Ground-state bootstrap of a soft mode with two components

On the whole of ℝ², with ħ = 1, H = ½(p_x² + p_y²) + V and
  V = −0.5(x² + y²) + 0.1(x² + y²)² − 2x²y² + 0.25(x² + y²)³ + 0.5x².
Bound the ground energy E₀ on both sides.

Bounds, including derived ones, are rounded outwards (lower ones down, upper ones up). Widths and growth factors come from the printed numbers, and keep two significant digits.

Expanded, V = 0.25x⁶ + 0.75x⁴y² + 0.75x²y⁴ + 0.25y⁶ + 0.1x⁴ − 1.8x²y² + 0.1y⁴ − 0.5y². The ground state is invariant under y → −y and x → −x. The partial derivatives of V are
  V_x = 1.5x⁵ + 3x³y² + 1.5xy⁴ + 0.4x³ − 3.6xy²
  V_y = 1.5x⁴y + 3x²y³ + 1.5y⁵ − 3.6x²y + 0.4y³ − y
Stationarity, ⟨[H, O]⟩ = 0, gives
  O = xp_x: ⟨p_x²⟩ = 1.5⟨x⁶⟩ + 3⟨x⁴y²⟩ + 1.5⟨x²y⁴⟩ + 0.4⟨x⁴⟩ − 3.6⟨x²y²⟩
  O = yp_y: ⟨p_y²⟩ = 1.5⟨x⁴y²⟩ + 3⟨x²y⁴⟩ + 1.5⟨y⁶⟩ − 3.6⟨x²y²⟩ + 0.4⟨y⁴⟩ − ⟨y²⟩
So E₀ = ⟨ε⟩, with ε = x⁶ + 3x⁴y² + 3x²y⁴ + y⁶ + 0.3x⁴ − 5.4x²y² + 0.3y⁴ − y².

Every state has ⟨O†O⟩ ≥ 0, and the ground state also has ⟨O†[H, O]⟩ ≥ 0, as O cannot lower its energy. For O = ∂_x + W, with a polynomial W, these are ⟨P⟩ ≥ 0 and ⟨N⟩ ≥ 0, where
  P = xV_x + W² − W_x, N = ½V_xx − 2WV_x + 0.5|∇W|², and likewise in the other variables.

From below:
  O = ∂_x + 0.9x + 0.56x³ − 0.22xy²: P₁ = 1.8136x⁶ + 2.7536x⁴y² + 1.5484x²y⁴ + 1.408x⁴ − 3.996x²y² − 0.87x² + 0.22y² − 0.9
  O = ∂_y + 0.46y − 0.01x²y + 0.65y³: P₂ = 1.5001x⁴y² + 2.987x²y⁴ + 1.9225y⁶ − 3.6092x²y² + 0.998y⁴ + 0.01x² − 2.7384y² − 0.46
  ε − 0.5P₁ − 0.5P₂ = 0.0932x⁶ + 0.87315x⁴y² + 0.7323x²y⁴ + 0.03875y⁶ − 0.404x⁴ − 1.5974x²y² − 0.199y⁴ + 0.43x² + 0.2592y² + 0.68
This equals 0.66 + Σ vᵀGv, where the positive pivots of G's Gaussian elimination show that it is a sum of squares:
  v = (x², 1), G = [0.0044, −0.0088; −0.0088, 0.02], pivots ≈ 0.0044, 0.0024
  v = (xy², x³, x), G = [0.4719, 0.208675, −0.4575; 0.208675, 0.0932, −0.2042; −0.4575, −0.2042, 0.4476], pivots ≈ 0.47, 9.2×10⁻⁴, 1.8×10⁻⁴
  v = (y³, x²y, y), G = [0.03875, 0.1302, −0.0995; 0.1302, 0.4558, −0.3412; −0.0995, −0.3412, 0.2592], pivots ≈ 0.039, 0.018, 0.0011
Hence E₀ ≥ 0.66.

From above:
  O = ∂_x + 3.5x: N₃ = −10.5x⁶ − 21x⁴y² − 10.5x²y⁴ + 0.95x⁴ + 29.7x²y² + 0.75y⁴ + 0.6x² − 1.8y² + 6.125
  O = ∂_y + 3.8y: N₄ = −11.4x⁴y² − 22.8x²y⁴ − 11.4y⁶ + 0.75x⁴ + 31.86x²y² + 0.71y⁴ − 1.8x² + 8.2y² + 6.72
  −ε − 0.12N₃ − 0.098N₄ = 0.26x⁶ + 0.6372x⁴y² + 0.4944x²y⁴ + 0.1172y⁶ − 0.4875x⁴ − 1.28628x²y² − 0.45958y⁴ + 0.1044x² + 0.4124y² − 1.39356
This equals −1.7 + Σ vᵀGv:
  v = (y², x², 1), G = [0.13042, 0.04986, −0.1878; 0.04986, 0.0305, −0.0798; −0.1878, −0.0798, 0.30644], pivots ≈ 0.13, 0.011, 0.030
  v = (x³, x), G = [0.26, −0.259; −0.259, 0.264], pivots ≈ 0.26, 0.0060
  v = (y³, x²y, y), G = [0.1172, 0.2472, −0.295; 0.2472, 0.6372, −0.693; −0.295, −0.693, 0.788], pivots ≈ 0.12, 0.12, 0.0022
Hence E₀ ≤ 1.7.

Give weight 1 to x and y and weight 3 to each momentum. Both conditions, for all O up to a total weight, and stationarity, for products of two such O, form a semidefinite program in the moments. Its least and greatest ⟨H⟩ bound E₀, and its duals are checked exactly. The width between the bounds is relative to the zero-point energy, E₀ − min V ≈ 1.26.

constraints | free moments | lower | upper | width | seconds
⟨V⟩ with position moments only | 9 | −0.4833 | none | — | 0.03
weight 3, without ⟨O†[H, O]⟩ ≥ 0 | 9 | 0.67 | none | — | 0.03
weight 3 (12 operators) | 12 | 0.67 | 1.47 | 0.63 | 0.07
weight 4 (21 operators) | 21 | 0.731 | 0.865 | 0.11 | 0.1
weight 5 (33 operators) | 31 | 0.7787 | 0.793 | 0.011 | 0.2
weight 6 (51 operators) | 42 | 0.78097 | 0.78176 | 6.3×10⁻⁴ | 0.5
weight 7 (75 operators) | 57 | 0.78117207 | 0.7811745 | 1.9×10⁻⁶ | 1
weight 8 (105 operators) | 75 | 0.78117271 | 0.78117276 | 4.0×10⁻⁸ | 3

Trial states give E₀ ≤ 0.7845 (Hartree product) and E₀ ≤ 0.78117274 (44 oscillator states a variable). The bootstrap's upper bound passes the first at weight 6.

With constraints left out at weight 6, each bound's distance from the opposite end of the best interval, [0.78117271, 0.78117274], grows by the factor in brackets:

restriction | lower | upper
momenta appear in no product | 0.767 (×70) | 1.38 (×1000)
⟨O†O⟩ only without momenta | 0.55 (×1100) | 0.98 (×340)
⟨O†[H, O]⟩ ≥ 0 only to weight 5, stationarity kept | 0.7792 (×9.7) | 0.7830 (×3.1)
no O of weight 6 acts on x | 0.7794 (×8.7) | 0.7860 (×8.2)
no O of weight 6 acts on y | 0.7799 (×6.3) | 0.7864 (×8.9)

The same constraints bound other means. The further columns are uncertified.

mean of | certified at weight 6 | a loose optimum at weight 3, without ⟨O†[H, O]⟩ ≥ 0 | Hartree product state
x² | [0.34684, 0.34755] | 0.3855 | 0.34
y² | [0.4104, 0.4117] | 0.45 | 0.41
x²y² | [0.13698, 0.13771] | 0.21 | 0.14
x⁴ | [0.30619, 0.30686] | 0.3581 | 0.30
p_x² | [0.77138, 0.77200] | 0.72 | 0.78

The loose optimum has ⟨x⁴⟩/⟨x²⟩² = 2.41, while the true ratio is in [2.534, 2.551]. The variance of x is at least 0.346, so the dipole sum rule makes its polarizability at least 4 × 0.346² ≥ 0.478. The harmonic approximation min V + ½Σω, with min V ≈ −0.483 and ω ≈ 2.14, 2.63, gives 1.902, which is provably too high.